Two-sided bounds for a Dirac particle in the soft-core Coulomb potential

In the continuum in two dimensions (ħ = c = 1, unit mass), the radial Dirac equations are G′ + κG/r = (1 + E − V)F and F′ − κF/r = (1 − E + V)G, with V = −1.2/√(r² + 0.25). Bound the lowest level above −1 for κ = −1/2, κ = −3/2 and κ = 1/2. Errors are relative to the binding energy 1 − E.

Bounds are rounded outwards (lower ones down, upper ones up). Errors come from the printed numbers.

Eliminating F shows that Q = ∫[(G′ + κG/r)²/(1 + E − V) + (1 − E + V)G²] dr vanishes on an eigenfunction. Its denominator is positive for E > −1, as V ≤ 0. Completing the square with any guess y(r) for −F/G gives Q ≥ ∫(1 + y²)(L − E)G² dr, where L = V + (1 − y² + y′ − 2κy/r)/(1 + y²). So E ≥ inf L. Since Q falls as E rises, any G with Q < 0 at a trial energy under 1 puts a level below it (Talman's minimax). Averages are taken in G². From a simple start, and with coefficients from convex optimization, each step adds the term that does best and can be rounded and proved in interval arithmetic, with near ties going to the shorter formula. A few of the others, picked by rank, are compared with it, using unrounded and uncertified optima. The tables give L at a few radii, the lower bound's error, and the time to round and prove it. Errors are measured from the middle of a validated node count's interval.

Take κ = −1/2.
1. With y = 0.4, L = V + (0.84 + 0.4/r)/1.16 ≥ −0.294, tightest at r ≈ 0.44.
2. Adding r e^(−0.5r) removes 93% of the error. That gain would be 92% as large with r/(4 + r²) and 35% with r/√(25 + r²). With y = 0.01 + 0.8r e^(−0.5r), y′ + y/r = 0.01/r + 0.4(4 − r)e^(−0.5r) and L ≥ 0.099, tightest at r ≈ 0.30 and 1.6.
3. Adding r/√(0.25 + r²) removes 43% of the error. That gain would be 91% as large with r/(4 + r²) and 20% with r/(25 + r²). The constant drops out. With y = 0.7r e^(−0.5r) + 0.07r/√(0.25 + r²), y′ + y/r = 0.35(4 − r)e^(−0.5r) + 0.28(1 + 2r²)/(1 + 4r²)^(3/2) and L ≥ 0.111, tightest at r ≈ 0.39 and 1.4.
4. Adding r e^(−2r) removes 25% of the error. That gain would be 92% as large with r/√(0.04 + r²) and 24% with r/(0.05 + r). With y = 0.53r e^(−0.5r) + 0.214r/√(0.25 + r²) − 0.2r e^(−2r), y′ + y/r = 0.265(4 − r)e^(−0.5r) + 0.856(1 + 2r²)/(1 + 4r²)^(3/2) + 0.4(r − 1)e^(−2r) and L ≥ 0.115, tightest at r ≈ 0, 0.47 and 1.4.
A node count gives 0.126848 < E < 0.126849.
step | L(0.09) | L(0.39) | L(0.88) | L(1.7) | L(3) | error | time
1 | 2.194 | −0.284 | −0.070 | 0.250 | 0.445 | 48% | 20 ms
2 | 0.222 | 0.108 | 0.132 | 0.100 | 0.218 | 3.2% | 70 ms
3 | 0.199 | 0.111 | 0.121 | 0.115 | 0.236 | 1.8% | 0.1 s
4 | 0.137 | 0.117 | 0.122 | 0.120 | 0.223 | 1.4% | 0.2 s
G = √r e^(−0.98r) has ⟨V⟩ ≈ −1.27905 and ⟨0.98²/(1.14 − V)⟩ ≈ 0.41859, whose sum is below −0.86, so E ≤ 0.14 (1.5%). G = √r e^(−1.1√(r² + 0.09)) has ⟨V⟩ ≈ −1.3077985 and ⟨(1.1r/√(0.09 + r²))²/(1.12749 − V)⟩ ≈ 0.4352815, whose sum is below −0.87251, so E ≤ 0.12749 (0.073%). The Schrödinger equation gives about 0.1476, rest mass included, which these bounds exclude even without the node count.

Take κ = −3/2. As V ≥ −1.2/r, E ≥ √(1 − (1.2/1.5)²) ≥ 0.600 (31%).
1. With y = 0.4, L = V + (0.84 + 1.2/r)/1.16 ≥ 0.654, tightest at r ≈ 1.6.
2. Adding r/√(1 + r²) removes 90% of the error. That gain would be 98% as large with r/(0.04 + r²). With y = 0.08 + 0.319r/√(1 + r²), y′ + 3y/r = 0.24/r + 0.319(4 + 3r²)/(1 + r²)^(3/2) and L ≥ 0.6908, tightest at r ≈ 2.2.
3. Adding r/(4 + r²) removes 58% of the error. That gain would be 90% as large with r/√(25 + r²). With y = 0.078 + 0.347r/√(1 + r²) − 0.0898r/(4 + r²), y′ + 3y/r = 0.234/r + 0.347(4 + 3r²)/(1 + r²)^(3/2) − 0.1796(8 + r²)/(4 + r²)² and L ≥ 0.6931, tightest at r ≈ 0.64 and 2.1.
A node count gives 0.694732 < E < 0.694733.
step | L(0.5) | L(1.3) | L(2.3) | L(3.8) | L(6) | error | time
1 | 1.096 | 0.658 | 0.664 | 0.683 | 0.697 | 13% | 20 ms
2 | 0.6988 | 0.6956 | 0.6909 | 0.6957 | 0.7031 | 1.3% | 90 ms
3 | 0.7000 | 0.6953 | 0.6932 | 0.6940 | 0.6941 | 0.53% | 0.2 s
G = r^(3/2) e^(−0.81r) has ⟨V⟩ ≈ −0.5959745 and ⟨0.81²/(1.69502 − V)⟩ ≈ 0.2909933, whose sum is below −0.30498, so E ≤ 0.69502 (0.094%).

Take κ = 1/2.
1. With y = −0.51/r + 0.24, y′ − y/r = 1.02/r² − 0.24/r and L ≥ 0.501, tightest at r ≈ 1.2.
2. Adding r/(1 + r) removes 96% of the error. That gain would be 99.7% as large with r/√(4 + r²). With y = −0.45/r − 0.224 + 0.708r/(1 + r), y′ − y/r = 0.9/r² + 0.224/r − 0.708r/(1 + r)² and L ≥ 0.5964, tightest at r ≈ 0.49 and 2.0.
3. Adding r/(0.5 + r) removes 94% of the error. That gain would be 87% as large with e^(−2r). With y = −0.49997/r + 0.039 + 1.0232r/(1 + r) − 0.56288r/(0.5 + r), y′ − y/r = 0.99994/r² − 0.039/r − 1.0232r/(1 + r)² + 2.25152r/(1 + 2r)² and L ≥ 0.60017, tightest at r ≈ 0.53, 1.5 and 4.9.
A node count gives 0.600430 < E < 0.600431.
step | L(0.2) | L(0.78) | L(1.7) | L(2.9) | L(5) | error | time
1 | 0.922 | 0.581 | 0.527 | 0.622 | 0.717 | 25% | 90 ms
2 | 0.6677 | 0.5999 | 0.5967 | 0.5980 | 0.6033 | 1.0% | 0.2 s
3 | 0.60881 | 0.60031 | 0.60018 | 0.60021 | 0.60018 | 0.065% | 0.5 s
G = r^(3/2) e^(−r) has ⟨V⟩ ≈ −0.713701 and ⟨(2/r − 1)²/(1.6028 − V)⟩ ≈ 0.316443, whose sum is below −0.3972, so E ≤ 0.6028 (0.59%). G = r^1.48 e^(−1.03r) has ⟨V⟩ ≈ −0.738923 and ⟨(1.98/r − 1.03)²/(1.602 − V)⟩ ≈ 0.340870, whose sum is below −0.398, so E ≤ 0.602 (0.39%).

Without the node counts, the best bounds above put E(−3/2) − E(−1/2) between 0.565 and 0.581, and E(1/2) − E(−3/2) between −0.0949 and −0.0911, which fixes the sign of this spin–orbit splitting.